Sums of squares for the gap of a 6-state chain with a matrix-product ground state

On an infinite chain with the states |0⟩, |1⟩, |2⟩, |3⟩, |4⟩, |5⟩, Ω has amplitudes ⋯A(s₁)A(s₂)⋯, where
A(0) = [[1,0,0], [0,0,0], [0,0,2]]
A(1) = [[0,0,0], [0,0,0], [1,0,0]]
A(2) = [[0,0,0], [2,0,0], [0,1,0]]
A(3) = [[0,2,0], [0,0,1], [0,0,0]]
A(4) = [[0,1,0], [0,0,1], [0,0,0]]
A(5) = [[0,0,1], [0,0,0], [0,0,0]]
In H = Σhᵢ, each h = 2P₁ + P₂ + 2P₃ + 3P₄ + 2P₅ + P₆ + 2P₇ + 3P₈ acts on 2 adjacent sites. The P's project on the spans of these orthogonal vectors (squared norms in brackets):
P₁: φ₁ = |11⟩ (1); φ₂ = |12⟩ (1); φ₃ = |21⟩ (1); φ₄ = |35⟩ (1); φ₅ = |45⟩ (1); φ₆ = |53⟩ (1); φ₇ = |54⟩ (1); φ₈ = |55⟩ (1)
P₂: φ₉ = |15⟩ + |23⟩ − 2|24⟩ (6); φ₁₀ = |32⟩ − |42⟩ − 2|51⟩ (6); φ₁₁ = |15⟩ − |23⟩ − 2|32⟩ + 6|42⟩ − 4|51⟩ (58); φ₁₂ = 3|00⟩ − 10|15⟩ + 2|23⟩ − 4|24⟩ − |32⟩ + |42⟩ − |51⟩ (132)
P₃: φ₁₃ = |01⟩ − |22⟩ (2); φ₁₄ = |01⟩ − 4|10⟩ + |22⟩ (18)
P₄: φ₁₅ = |02⟩ − |13⟩ (2); φ₁₆ = |02⟩ + |13⟩ − 4|14⟩ (18)
P₅: φ₁₇ = |04⟩ − |52⟩ (2); φ₁₈ = |03⟩ − |04⟩ − |52⟩ (3)
P₆: φ₁₉ = |05⟩ − |43⟩ (2); φ₂₀ = |33⟩ − |34⟩ (2); φ₂₁ = |05⟩ + |43⟩ − |50⟩ (3); φ₂₂ = |05⟩ − |33⟩ − |34⟩ + |43⟩ − 2|44⟩ + 2|50⟩ (12); φ₂₃ = |05⟩ − 3|33⟩ − 3|34⟩ + |43⟩ + 6|44⟩ + 2|50⟩ (60)
P₇: φ₂₄ = |31⟩ − |41⟩ (2); φ₂₅ = |20⟩ − |31⟩ − |41⟩ (3)
P₈: φ₂₆ = |25⟩ − |30⟩ (2); φ₂₇ = |25⟩ + |30⟩ − 2|40⟩ (6)
Bound the bulk gap Δ.

All bounds are rounded outwards (lower ones down, upper ones up). The percentage after “at least” comes from the printed bounds, and is rounded down.

The entries of A(s₁)A(s₂) give the 2-site states that occur in Ω:
(1,1): |00⟩ + 4|32⟩ + 2|42⟩ + |51⟩
(1,2): 2|03⟩ + |04⟩ + |52⟩
(1,3): |05⟩ + 2|33⟩ + 2|34⟩ + |43⟩ + |44⟩ + 2|50⟩
(2,1): 2|20⟩ + |31⟩ + |41⟩
(2,2): 4|23⟩ + 2|24⟩ + |32⟩ + |42⟩
(2,3): 2|25⟩ + 2|30⟩ + 2|40⟩
(3,1): 2|01⟩ + |10⟩ + 2|22⟩
(3,2): 2|02⟩ + 2|13⟩ + |14⟩
(3,3): 4|00⟩ + |15⟩ + |23⟩ + |24⟩
They span 9 of 36 dimensions. Products of length 2 span all 3×3 matrices and 3 sites have exactly 9 zero-energy states. So on any longer stretch those differ only by their end indices, and Ω is the infinite chain's only one.

The transfer map E(X) = ΣA(s)XA(s)ᵀ is [[1,5,1], [4,0,2], [1,1,4]] on X₁₁,X₂₂,X₃₃, [[0,3], [2,0]] on X₁₂,X₂₃ (likewise transposed) and 2 on X₁₃ (likewise transposed). From (x + 4)(x − 2)²(x² − 6)²(x² − 9x + 17) = 0 its top eigenvalue is λ = (9 + √13)/2, with left eigenvector L = diag(1, 1, 1.303) and right R = diag(1, 0.8959, 0.8233). The next in modulus is −4, so the correlation length is 2.20.

Upper bound. Superpose, with phases zˣ = e^(ikx), the states in which site x has B in place of A, where B(0) = 0, B(1) = 0, B(2) = 3e₂₁ − e₃₂, B(3) = −4e₁₂ + e₂₃, B(4) = −2e₁₂ + e₂₃, B(5) = 0 in matrix units eᵢⱼ. A term of H feels only the copies with B under it, and each φ with N ≠ 0 contributes (from unrounded λ, L and R, here and below):
φ | N = ⟨φ|BA + zAB⟩ | weight × tr(N†LNR)/‖φ‖²
φ₉ | (1−z)e₃₃ | 0.35753 − 0.35753 cos k
φ₁₀ | (−4+3z)e₁₁ | 4.1667 − 4.0000 cos k
φ₁₁ | (−8+6z)e₁₁ + (−2+4z)e₂₂ + (1−z)e₃₃ | 2.0701 − 1.9393 cos k
φ₁₂ | (4−3z)e₁₁ + (2−2z)e₃₃ | 0.25440 − 0.24682 cos k
φ₁₃ | (2−3z)e₃₁ | 16.936 − 15.633 cos k
φ₁₄ | (−2+3z)e₃₁ | 1.8818 − 1.7370 cos k
φ₁₅ | 2ze₃₂ | 7.0029
φ₁₆ | 2ze₃₂ | 0.77810
φ₁₇ | −ze₁₂ | 0.89589
φ₁₈ | −ze₁₂ | 0.59726
φ₁₉ | (2−z)e₁₃ | 2.0583 − 1.6466 cos k
φ₂₁ | (−2+z)e₁₃ | 1.3722 − 1.0977 cos k
φ₂₂ | (10−5z)e₁₃ | 8.5761 − 6.8609 cos k
φ₂₃ | (10−5z)e₁₃ | 1.7152 − 1.3722 cos k
φ₂₅ | e₂₁ | 0.66667
φ₂₆ | e₂₃ | 1.2350
φ₂₇ | e₂₃ | 0.41165
The sum 50.976 − 34.891 cos k, over λ²tr(LR) = 117.92, is the energy per site: 0.7282 at k = π. Less their component −0.133 along Ω, copies 0,1,2,3 sites apart overlap by 1.57, −1.22, 0.771, −0.491, and the Fourier sum of all overlaps is the squared norm per site, 8.240. So Δ ≤ 0.0884. The single mode Σₓe^(ikx)(Oₓ − ⟨O⟩)Ω with O = |2⟩⟨2| and k = π gives 0.392. Optimizing B on 1, 2 sites (45, 270 parameters, 0.2 s) gives Δ ≤ 0.0826, 0.0692 at k = π.

Lower bounds. Let εₘ be the least nonzero level of m consecutive terms with open ends. Terms more than 1 apart commute, so their products are ≥ 0, and ‖h‖ ≤ 3. Squaring the block and adding its translates, as Knabe did, then gives Δ ≥ (mεₘ − 3)/(m − 1), which no length below makes positive. More flexibly, a semidefinite program makes Σᵢⱼhᵢhⱼ/(m − |i − j|) − γΣhᵢ/m + Y⊗1 − 1⊗Y ≥ 0 on the block, where Y acts on the excited states of m − 1 terms, within each class of strings that they connect. Over all translates Y cancels and only distant products are missing, so H² ≥ γH and Δ ≥ γ.
m | largest matrix | εₘ ≥ | unknowns in Y | γ | seconds
2 | 28 | 0.1213 | 48 | fails (≈ −1.0) | 0.08
3 | 132 | 0.1110 | 1638 | fails (≈ −0.022) | 3

So Δ ≤ 0.0692, and none of these lower bounds is positive. The level ε₃ exceeds Δ by at least 60%. A ring of 5 sites has gap 0.156 (uncertified), but these bounds are for the infinite chain.